Weighted clusters for the spin-1/2 ring-exchange model on the diamond-decorated diamond lattice, J = (1, 1), K = 0.1

Spins 1/2 sit on the infinite diamond lattice with every bond replaced by a bonded pair of sites, each joined to both its ends. Its 3D cell has ten sites (A1, A2, B1 to B8), and B1(0,−1,0) is B1 shifted by (0,−1,0) cells. Each cell's 20 bonds form two symmetry classes:
class 1, J₁ = 1: A1–B1, A1–B2, A1–B3, A1–B4, A1–B5, A1–B6, A1–B7, A1–B8, A2–B1(0,−1,0), A2–B2, A2–B3(−1,0,0), A2–B4, A2–B5(0,−1,0), A2–B6(−1,0,0), A2–B7(0,0,1), A2–B8(0,0,1) (making a connected net)
class 2, J₂ = 1: B1–B5, B2–B4, B3–B6, B7–B8 (making dimers)
H = Σ J Sᵢ·Sⱼ + K Σ R counts each bond once, with K = 0.1 and ħ = 1. Each cell has a term R on the rings A1–B1–A2(0,1,0)–B5, A1–B2–A2–B4, A1–B3–A2(1,0,0)–B6 and A1–B7–A2(0,0,−1)–B8. It is the cyclic permutation of the four spins plus its inverse. Bound the ground-state energy per site, e.

Bounds are rounded outwards (lower ones down, upper ones up), and a tiny safety margin can shift even round values. Gaps and percentages come from the printed numbers.

Let c₁, c₂ be the means of ⟨S·S⟩ over each class and r that of ⟨R⟩ over the rings. Then e = 1.6 c₁ + 0.4 c₂ + 0.04 r. One bond has S·S = −3/4, 1/4 at total spin 0, 1, with levels −0.75, 0.25. R lies between −2 and 2. Term by term, e ≥ −2 × 0.75 − (2/5) × 0.2 = −1.5800.

Any state bounds e from above. These repeat a unit along the given cell vectors, perhaps with commuting or disjoint gates on top, so that interval arithmetic can evaluate them on the infinite lattice.
optimized unit | repeated by | e ≤
ten unentangled spins | (1,0,0) (0,1,0) (0,0,1) | −0.3 + 10⁻⁶
one 10-site cluster | (1,0,0) (0,1,0) (0,0,1) | −0.3949
two 10-site clusters joined by four 4-site gates | (1,0,0) (0,1,2) (0,1,0) | −0.3949

For Anderson's cluster bound, spread one cell's total couplings, 16 for c₁, 4 for c₂ and 0.4 for r, over the matching terms in a cluster, to make an operator W. Averaged over its symmetry copies, ⟨W⟩ = 10e in the ground state, so e ≥ λ/10 for its lowest eigenvalue λ. The weights can be tuned, and other terms added with weights that cancel over equivalent places, since neither changes that average. These are six of 18 clusters tried with tuned weights, each the best trade-off of bound and simplicity in its size range, except IV, picked as a weaker contrast:
I, a class-2 bond with its two neighbours: B1, B5, A1, A2(0,1,0)
II, A1 with five of its eight neighbours and one further site: A1, B1, B5, A2(0,1,0), B2, B6, B8
III, a triangle with its seven neighbours: A1, B1, B5, A2(0,1,0), B2, B3, B4, B6, B7, B8
IV, A1 with six of its eight neighbours and three further sites: A1, B2, B6, B8, B3, B4, B7, A2, A2(1,0,0), A2(0,0,−1)
V, A1 with its eight neighbours and four further sites: A1, B1, B2, B3, B4, B5, B6, B7, B8, A2, A2(1,0,0), A2(0,1,0), A2(0,0,−1)
VI, a class-2 bond with its two neighbours and twelve further sites: B1, B5, A1, A2(0,1,0), B2, B3, B4, B6, B7, B8, B2(0,1,0), B4(0,1,0), B3(−1,1,0), B6(−1,1,0), B7(0,1,1), B8(0,1,1)

The table has certified lower bounds on e, with the number of free weights in brackets. The gap is from a row's best bound to the best trial state's energy, relative to 0.4049, that state's depth below the infinite-temperature energy 0.01.
cluster | sites | bonds by class | equal weights | tuned weights | added pair terms | added four-site terms | gap | seconds
I | 4 | 4+1 | −0.6201 | none free | none free | none free | 56% | <0.1
II | 7 | 7+1 | −0.6192 | −0.4912 (4) | −0.4803 (5) | −0.4788 (8) | 21% | <0.1
III | 10 | 10+4 | −0.4750 | −0.4176 (3) | −0.4160 (5) | −0.4135 (34) | 4.6% | 0.7
IV | 10 | 12+3 | −0.5076 | −0.4356 (1) | none free | none free | 10% | 0.3
V | 13 | 16+4 | −0.4921 | −0.4095 (1) | none free | none free | 3.6% | 0.7
VI | 16 | 16+7 | −0.4358 | −0.4100 (2) | −0.4096 (4) | not run | 3.6% | 11
On V, tuned weights close 85% of the gap from −0.4921, added pair terms none and added four-site terms none.

Number the sites of V from 1 to 13. Each row's terms share its weight evenly.
for | terms | equal weight | mean in a ground state of that W | tuned weight
c₁ | 1–2, 1–3, 1–4, 1–5, 1–6, 1–7, 1–8, 1–9 | 8 | −0.284 | 14
c₁ | 2–12, 3–10, 4–11, 5–10, 6–12, 7–11, 8–13, 9–13 | 8 | −0.480 | 2
c₂ | 2–6, 3–5, 4–7, 8–9 | 4 | 0.250 | 4
r | 1–2–12–6, 1–3–10–5, 1–4–11–7, 1–8–13–9 | 0.4 | 0.466 | 0.4
Equal weights let c₁ be −0.480 on 2–12 but −0.284 on the equivalent 1–2. Tuning gives these two terms the weights 0.25 and 1.8, and both means become −0.186 in a mixture of the tuned W's lowest states. For total Sᶻ = 1/2, 3/2, 5/2, 7/2, 9/2, W's lowest levels are −4.0946, −4.0946, −4.0188, −3.6876, −3.3536, and no other sector goes below the least of them. With these rounded weights, interval Cholesky factorization proves W ≥ −4.0947, so e ≥ −0.4095.

So −0.4095 ≤ e ≤ −0.3949, which is 0.0949 to 0.1095 below the unentangled state's −0.3. Diagonalizing 20 sites with periods (1,0,0) (1,−1,1) (0,1,1) gives an uncertified −0.4119, which the lower bound rules out for the infinite lattice.
uncertified mean | optimum of cluster V | best trial state | difference × coefficient in e
c₁ | −0.1862 | −0.1250 | 0.0979
c₂ | −0.2500 | −0.5000 | −0.1000
r | −0.2884 | 0.1250 | 0.0165
The last column adds up to 0.0144, which differs from cluster V's gap of 0.0146 owing to rounding.

Retuning cluster V, without added terms, at other values of K gives these bounds, beside its uncertified means:
K | e ≥ | c₁ | c₂ | r
−0.5 | −0.4663 | −0.20 | −0.13 | 0.46
−0.3 | −0.4332 | −0.18 | −0.25 | 0.37
−0.1 | −0.4078 | −0.19 | −0.25 | 0.25
0.3 | −0.4550 | −0.08 | −0.50 | −1.04
0.5 | −0.5501 | 0.00 | −0.75 | −1.25
0.9 | −0.7501 | 0.00 | −0.75 | −1.25
Used as a trial state at another K, the original ground state has energy e + (0.4 r)(K − 0.1), which can't be below that row's bound. Since e ≤ −0.3949, K = 0.3 gives r ≥ (−0.4550 + 0.3949)/0.08 ≥ −0.752 and K = −0.1 gives r ≤ (−0.4078 + 0.3949)/(−0.08) ≤ 0.162.